A moment hierarchy for spins 1 on a 19-site fragment of the face-centred cubic lattice

All 19 sites have spin s = 1. H = Σ J Sᵢ·Sⱼ over 48 bonds:
J = 1 on 1–2, 1–3, 1–4, 1–5, 1–6, 2–5, 2–6, 3–4, 3–5, 3–7, 3–8, 4–6, 4–8, 4–9, 5–6, 5–7, 5–8, 5–10, 6–8, 6–9, 6–10, 7–8, 8–9, 8–10, 10–12, 10–14, 10–15, 11–12, 11–14, 11–16, 12–13, 12–14, 12–15, 12–16, 12–17, 13–15, 13–17, 14–15, 14–16, 14–18, 14–19, 15–17, 15–18, 15–19, 16–17, 16–19, 17–19, 18–19
It has 1.2×10⁹ states and 72 site symmetries. Enclose its ground-state energy E₀.

Bounds are rounded outwards (lower ones down, upper ones up). Gaps and percentages come from the printed bounds.

Luttinger–Tisza. As a matrix, J + diag(μ) ⪰ 0 for μ = 1.89 on {1,3,4,16,17,19}, 1.45 on {2,7,9,11,13,18}, 2.18 on {5,6,8,12,14,15} and 4.66 on {10}. Then H + ½Σ μSᵢ² is a sum of squares, and E₀ ≥ −½Σ μ s(s+1) = −½(6×1.89×2 + 6×1.45×2 + 6×2.18×2 + 4.66×2) ≥ −37.780. With s² instead, unentangled states have ⟨H⟩ ≥ −18.890.

Or split H into solvable pieces and their symmetry images, and add up the minima. S(A) sums the spins on the sites A:
  S₁₀·S(5,6,8,12,14,15) ≥ −1×(6 + 1) = −7
  0.5 S(1,2,5,6)² ≥ 0 [6 images]
  0.5 S(1,3,4)² ≥ 0; likewise S(16,17,19)²
Subtract the squares' s(s+1) terms, 15×2 = 30. So E₀ ≥ −7 − 30 = −37. Luttinger–Tisza's optimum would make S₁₀·S(5,6,8,12,14,15) ≈ −9.3, below its minimum.

Singlets on 1–6, 3–8, 4–9, 5–7, 10–12, 11–16, 13–17, 14–19, 15–18 give E₀ ≤ −9×2 = −18.

Matrix-product states of spin 1 keeping 10, 30, 100 and 300 multiplets (13 s) certify E₀ ≤ −25.808, −26.394, −26.481 and −26.481. From below, minimize ⟨H⟩ over moments that obey ⟨O†O⟩ ≥ 0 for O in a growing span of operators, and two commutator conditions that any ground state meets. Quadratics are Sᵢ·Sⱼ, Sᵢ×Sⱼ and the symmetric traceless tensors SᵢᵃSⱼᵇ (also with i = j). Gaps are relative to the best trial energy, −26.481:
  the identity and the 19 spins, which is Luttinger–Tisza with the best μ (18 moments, <0.1 s): E₀ ≥ −37.709, gap 42%
  + quadratics on the 48 bonds (227 moments, 0.1 s): E₀ ≥ −29.106, gap 9.9%
  + quadratics on 99 pairs within distance 2 (498 moments, 0.3 s): E₀ ≥ −28.245, gap 6.7%
  + quadratics on all 171 pairs (642 moments, 0.8 s): E₀ ≥ −28.197, gap 6.5%
  + ⟨[H, Sᵢ·Sⱼ×Sₖ]⟩ = 0 (642 moments, 0.8 s): E₀ ≥ −28.095, gap 6.1%
  + ⟨[O†, [H, O]]⟩ ≥ 0 (642 moments, 3 s): E₀ ≥ −27.986, gap 5.7%
  + Sᵢ(Sⱼ·Sₖ) and Sᵢ·Sⱼ×Sₖ on connected sites (3853 moments, 31 s): E₀ ≥ −27.229, gap 2.8%
So −1.4332 ≤ E₀/19 ≤ −1.3937. Entanglement gains at least −18.89 + 26.481 = 7.591, and the enclosure's width, 0.748, is 9.9% of that.

The quadratics gain 9.512 in reaching −28.197. That bound falls to −29.543 (14% of the gain lost) without Sᵢ·Sⱼ, falls to −33.958 (61% of the gain lost) without Sᵢ×Sⱼ and falls to −28.220 (under 1% of the gain lost) without the tensors.

Uncertified mean ⟨Sᵢ·Sⱼ⟩ in the last relaxation (trial state in brackets), for 96 of the 171 pairs:
  distance 1: −0.489 (−0.743) on 6 pairs like 1–2, −0.740 (−0.674) on 6 pairs like 1–3, −0.428 (−0.361) on 12 pairs like 1–5, −0.937 (−0.872) on 12 pairs like 2–5, 0.268 (0.330) on 6 pairs like 5–6, −0.845 (−0.861) on 6 pairs like 5–10
  distance 2: 0.264 (0.239) on 12 pairs like 1–7
  distance 3: −0.068 (−0.045) on 18 pairs like 1–12
  distance 4: 0.075 (0.038) on 18 pairs like 1–11
The pieces' gap of 40% arises as the trial state's unrounded correlations give S₁₀·S(5,6,8,12,14,15) ≈ −5.2 against −7, 0.5 S(1,2,5,6)² ≈ 1.1 against 0 and 0.5 S(1,3,4)² ≈ 0.98 against 0.

With ⟨H⟩ at most the trial energy, quadratics and commutators certify that in any ground state ⟨Sᵢ·Sⱼ⟩, averaged over the 6 pairs like 5–6, is in [−0.601, 0.854], which leaves its sign open. Likewise S(S+1) ≤ 25.4, so the total spin is at most 4.